Electron capture from hydrogen (n = 2) into O⁷⁺ (n = 12)

An electron in ℝ³ has H = −½Δ − 8/r_A − 1/r_B in atomic units, with A and B fixed R apart. In ξ = (r_A+r_B)/R and η = (r_B−r_A)/R, the level 12oπ of OH⁸⁺ has axial angular momentum m = 1, no node in ξ and 10 nodes in η, and 13qπ has one more in η (the names are those of the united atom). How close do their energies E come for 50 ≤ R ≤ 80?

Bounds are rounded outwards (lower ones down, upper ones up). Percentages and the tables' bounds on the gap come from the printed numbers.

A's n = 12 parabolic state with n₁ = 0, n₂ = 10 has E ≈ −2/9 − 1/R − 45/(2R²) − 4113/(8R³), and B's n = 2 state with n₂ = 0 has E ≈ −1/8 − 8/R + 48/R³. To order 1/R these uncertified curves meet at 7/(7/72) = 72.0, and with all their terms at 67.3. Their combinations have 10 + 0 = 10 or 11 nodes in η.

With E = −2p²/R², 2r_Ar_B(H−E) is the sum of X = −∂(ξ²−1)∂ + 1/(ξ²−1) + p²(ξ²−1) − 9Rξ on ξ > 1 and Y = −∂(1−η²)∂ + 1/(1−η²) + p²(1−η²) − 7Rη on |η| < 1. Both levels use X's lowest eigenvalue α, with Y's eleventh or twelfth β. Those never coincide, so 12oπ and 13qπ can't cross. As α + β grows with p and vanishes at a level, the level is above a trial energy exactly when α + β > 0 there. On Laguerre and Legendre series, X and Y are diagonal plus a sum of squares. Dropping the squares beyond a cut gives exact floors under α and β, and zeroing the coefficients beyond it gives ceilings.
At R = 66.719 and p = 23.35165, 12oπ has α ≤ −534.3079 and β ≤ 534.3067, so α + β ≤ −0.0012, and 13qπ has α ≥ −534.308 and β ≥ 534.309, so α + β ≥ 0.001. In Y, 545.3(1−η²) − 467.0η crests at η = −0.43 with the value 645.3, 111.0 above 12oπ's β ≈ 534.3, so the electron has to tunnel from B to A.

At 66.719, cuts at N Laguerre and L Legendre terms give:
N | L | 12oπ | 13qπ | apart by at least | time
3 | 30 | [−0.283, −0.244] | [−0.253, −0.239] | overlap | 20 ms
3 | 33 | [−0.2475, −0.2449] | [−0.2455, −0.2443] | overlap | 20 ms
3 | 36 | [−0.24548, −0.24498] | [−0.24522, −0.24497] | overlap | 30 ms
4 | 39 | [−0.2450051, −0.2450011] | [−0.2450016, −0.2449984] | overlap | 30 ms
5 | 42 | [−0.24500140, −0.24500136] | [−0.24499868, −0.24499864] | 0.00000268 | 30 ms
6 | 42 | [−0.24500137, −0.24500136] | [−0.24499865, −0.24499864] | 0.00000271 | 30 ms

From 50 to 80 the two trade places. The last column has each one's probability (uncertified) of being on B's side of the crest in Y's potential.
R | 12oπ | 13qπ | gap ≤ | on B
50 | [−0.286, −0.285] | [−0.260, −0.259] | 0.027 | >0.99, 0.02
66.715 | [−0.2450076, −0.2450075] | [−0.2450018, −0.2450017] | 5.9×10⁻⁶ | 0.94, 0.06
66.717 | [−0.2450043, −0.2450042] | [−0.2450005, −0.2450004] | 3.9×10⁻⁶ | 0.84, 0.16
66.719 | [−0.245001367, −0.245001366] | [−0.244998645, −0.244998644] | 2.73×10⁻⁶ | 0.50, 0.50
66.721 | [−0.2449996, −0.2449995] | [−0.2449959, −0.2449958] | 3.8×10⁻⁶ | 0.16, 0.84
66.725 | [−0.2449971, −0.2449970] | [−0.2449890, −0.2449889] | 8.2×10⁻⁶ | 0.03, 0.97
80 | [−0.240, −0.239] | [−0.226, −0.225] | 0.015 | <0.01, >0.99

A table says nothing between its rows, but the product RE falls as R grows, by the virial theorem. So on a stretch [x, y] the gap is at least (y × 13qπ's floor at y − x × 12oπ's ceiling at x)/y. For instance,
on [75.7, 80], (75.7×0.241 − 80×0.226)/80 ≥ 0.00204;
on [72.8, 75.7], (72.8×0.242 − 75.7×0.231)/75.7 ≥ 0.00172;
on [70.9, 72.8], (70.9×0.2429 − 72.8×0.235)/72.8 ≥ 0.00156;
on [66.71908, 66.71946], (66.71908×0.2450012 − 66.71946×0.2449981)/66.71946 ≥ 1.70×10⁻⁶;
on [66.7187, 66.71908], (66.7187×0.2450017 − 66.71908×0.2449986)/66.71908 ≥ 1.70×10⁻⁶;
on [66.71829, 66.7187], (66.71829×0.2450022 − 66.7187×0.244999)/66.7187 ≥ 1.69×10⁻⁶;
on [52.5, 57.4], (52.5×0.277 − 57.4×0.252)/57.4 ≥ 0.00135;
on [50, 52.5], (50×0.285 − 52.5×0.257)/52.5 ≥ 0.0144.
55 stretches prove a gap of at least 1.50×10⁻⁶, 79 stretches (2.7 s) prove 2.50×10⁻⁶, and 132 stretches (4.1 s) prove 2.68×10⁻⁶. So the least gap is in [2.68×10⁻⁶, 2.73×10⁻⁶], which fixes it to 1.9%; its top end is 0.0022% of hydrogen's n = 2 binding energy.

The slopes of the two series differ by 7/R² − 45/R³ − 1686/R⁴ = 0.00134 at R = 66.7. With that, Landau–Zener theory (no bound) gives even odds of capture in one passage at the radial speed π(2.73×10⁻⁶)²/(2 ln 2 × 0.00134) = 1.3×10⁻⁸.